An acceptor in a spherical valence band under uniaxial strain

The Luttinger parameters are γ₁ = 1 and γ₂ = γ₃ = 0.2. With spin-3/2 matrices J, in effective atomic units, H = 0.75p² − 0.2(p·J)² + 0.25J_z² − 1/r. Enclose E, the lowest level with F_z = L_z + J_z = 3/2 and even parity, in the 3D continuum.

Bounds are rounded outwards (lower ones down, upper ones up). Gaps and percentages come from the printed numbers.

The bands' inverse masses are 0.6 and 1.4. At p = 0 the states J_z = 3/2, 1/2, −1/2, −3/2 have energies 0.5625, 0.0625, 0.0625 and 0.5625, so the lowest edge is E₀ = 0.0625. The kinetic energy is ½p·Gp for a 12×12 matrix G, whose symmetric choice has eigenvalues 0.2 (×4), 1.2 (×6) and 2 (×2). The momenta commute, so 0.4iε_abc J_c can be added to G_ab for free, which makes them 0.6 (×10) and 3 (×2).

The kinetic energy is at least 0.3p², and the sector's lowest Coulomb level has n = 1, so E ≥ −1/(2·0.6·1²) + 0.0625 ≥ −0.7709. From above, the trial function e^(−λr) with nℓ, m, spin = 1s, 0, 3/2 has ⟨H⟩ = 0.5λ² − λ + 0.5625, and λ = 1 gives E ≤ 0.0625.

To prove E ≥ ε, show that H − ε has no negative eigenvalue. For a share t of the kinetic energy, write H − ε = [t(p² + λ²)/2 − 1/r] + W. The bracket is diagonal in the Sturmians, which are Coulomb functions with the common exponent λ and ⟨1/r⟩ = 1. Its entries are tλn − 1, with n = radial nodes + ℓ + 1, so only the first few are negative. W is a sum of squares ‖Xψ‖². Projecting each Xψ on a few Sturmians can only lower it, and leaves a finite matrix (Bazley–Fox).

Take t = 0.59, λ = 1.45 and ε = −0.5578, so that W = ½p·(G − 0.59)p + diag(0.5000625, 0.0000625, 0.0000625, 0.5000625). Drop the last term, which is positive. Let c₁ to c₁₀ be ψ's coefficients on (nℓ, m, spin) = (1s, 0, 3/2), (2s, 0, 3/2), (3s, 0, 3/2), (3d, 2, −1/2), (3d, 1, 1/2), (3d, 0, 3/2), (4s, 0, 3/2), (4d, 2, −1/2), (4d, 1, 1/2), (4d, 0, 3/2). The bracket is nonnegative on all others, and on these it gives
  −0.1445c₁² + 0.711c₂² + 1.5665c₃² + 1.5665c₄² + 1.5665c₅² + 1.5665c₆² + 2.422c₇² + 2.422c₈² + 2.422c₉² + 2.422c₁₀².
Projected on n ≤ 3, the term in p·(G − t)p adds
  0.2675(c₁ + (√2/3)c₂ − (√3/3)c₃ + (80√3/123)c₄ − (80√3/123)c₅ + (40√6/123)c₆ − (1/3)c₇ + (40√2/123)c₈ − (40√2/123)c₉ + (40/123)c₁₀)²
  + 0.2973(c₂ − (√2/2)c₇ + (40/41)c₈ − (40/41)c₉ + (20√2/41)c₁₀)²
  + 0.01719(c₄ − (40/81)c₅ + (20√2/81)c₆ + (√6/6)c₈ − (20√6/243)c₉ + (20√3/243)c₁₀)²
  + 0.01300(c₅ − (20√2/121)c₆ + (√6/6)c₉ − 0.09543c₁₀)²
  + 0.01014(c₆ + (√6/6)c₁₀)²
  + 0.01432(c₈ − (40/81)c₉ + (20√2/81)c₁₀)²
  + 0.01083(c₉ − (20√2/121)c₁₀)²
  + 0.008448(c₁₀)².
The sum has the diagonal 0.123, 1.07, 1.66, 1.92, 1.92, 1.75, 2.60, 2.78, 2.78, 2.60. Eliminating c₁₀ down to c₁ gives the pivots 2.60, 2.76, 2.72, 2.55, 1.74, 1.87, 1.83, 1.62, 0.951, 0.015. With no negative pivots, E ≥ −0.5578.

Now every square is projected on n ≤ N + 1 and ℓ ≤ max ℓ + 1. The upper bound is Rayleigh–Ritz's on n ≤ N, with its own λ, and both are checked in interval arithmetic.
N | max ℓ | functions | λ | t | lower | upper | gap/binding | seconds, given λ
1 | 0 | 1 | 0.95 | 0.598 | −0.22 | 0.07 | 2.0 | 0.04
2 | 1 | 2 | 0.85 | 0.59 | −0.162 | 0.07 | 1.6 | 0.04
3 | 2 | 6 | 0.8 | 0.58 | −0.132 | −0.071 | 0.42 | 0.1
5 | 4 | 18 | 0.8 | 0.52 | −0.109 | −0.0806 | 0.20 | 0.08
7 | 5 | 34 | 0.8 | 0.49 | −0.097 | −0.0823 | 0.10 | 0.1
10 | 6 | 74 | 0.6 | 0.59 | −0.0892 | −0.08277 | 0.044 | 0.1
14 | 7 | 122 | 0.6 | 0.59 | −0.0856 | −0.08295 | 0.018 | 0.1
20 | 8 | 242 | 0.6 | 0.59 | −0.08394 | −0.08298 | 0.0066 | 0.2
28 | 10 | 442 | 0.6 | 0.59 | −0.08337 | −0.08299 | 0.0026 | 0.5
36 | 12 | 698 | 0.6 | 0.59 | −0.08318 | −0.08299 | 0.0013 | 1
The binding energy obeys 0.14549 ≤ E₀ − E ≤ 0.14568, and relative gaps use its lower end. The earlier lower bounds fall short of the best upper one by 473% (heaviest mass) and 326% (the worked projection).

Keeping only the lowest angular momenta, at N = 20 and the same λ, with t searched afresh:
max ℓ | its weight in ψ at N = 36 (uncertified) | lower | upper
0 | 0.7083 | −0.121 | 0.07
2 | 0.2896 | −0.0842 | −0.0820
4 | 0.0020 | −0.08395 | −0.08298
6 | 1.1e-5 | −0.08394 | −0.08298

The best Ritz function's moments (uncertified), with the first trial's in brackets, are ⟨1/r⟩ ≈ 1.01 (1.00), ⟨r⟩ ≈ 1.83 (1.50), ⟨p²⟩ ≈ 1.53 (1.00), ⟨J_z⟩ ≈ 1.04 (1.50) and ⟨J_z²⟩ ≈ 1.68 (2.25).

Other levels, bounded the same way:
sector | level | lower | upper | level − E ≥ | ≤
F_z = 1/2, even | 1 | −0.50388 | −0.50382 | −0.42089 | −0.42064
F_z = 3/2, odd | 1 | −0.08577 | −0.08576 | −0.00278 | −0.00258
F_z = 1/2, odd | 1 | −0.08722 | −0.08721 | −0.00423 | −0.00403

Varying the coefficient of J_z²:
coefficient of J_z² | E₀ | binding at least | at most
0 | 0 | 0.58540 | 0.58544
0.125 | 0.03125 | 0.35399 | 0.35408
0.25 | 0.0625 | 0.14549 | 0.14568
0.5 | 0.125 | 0.06561 | 0.06562
1 | 0.25 | 0.06435 | 0.06436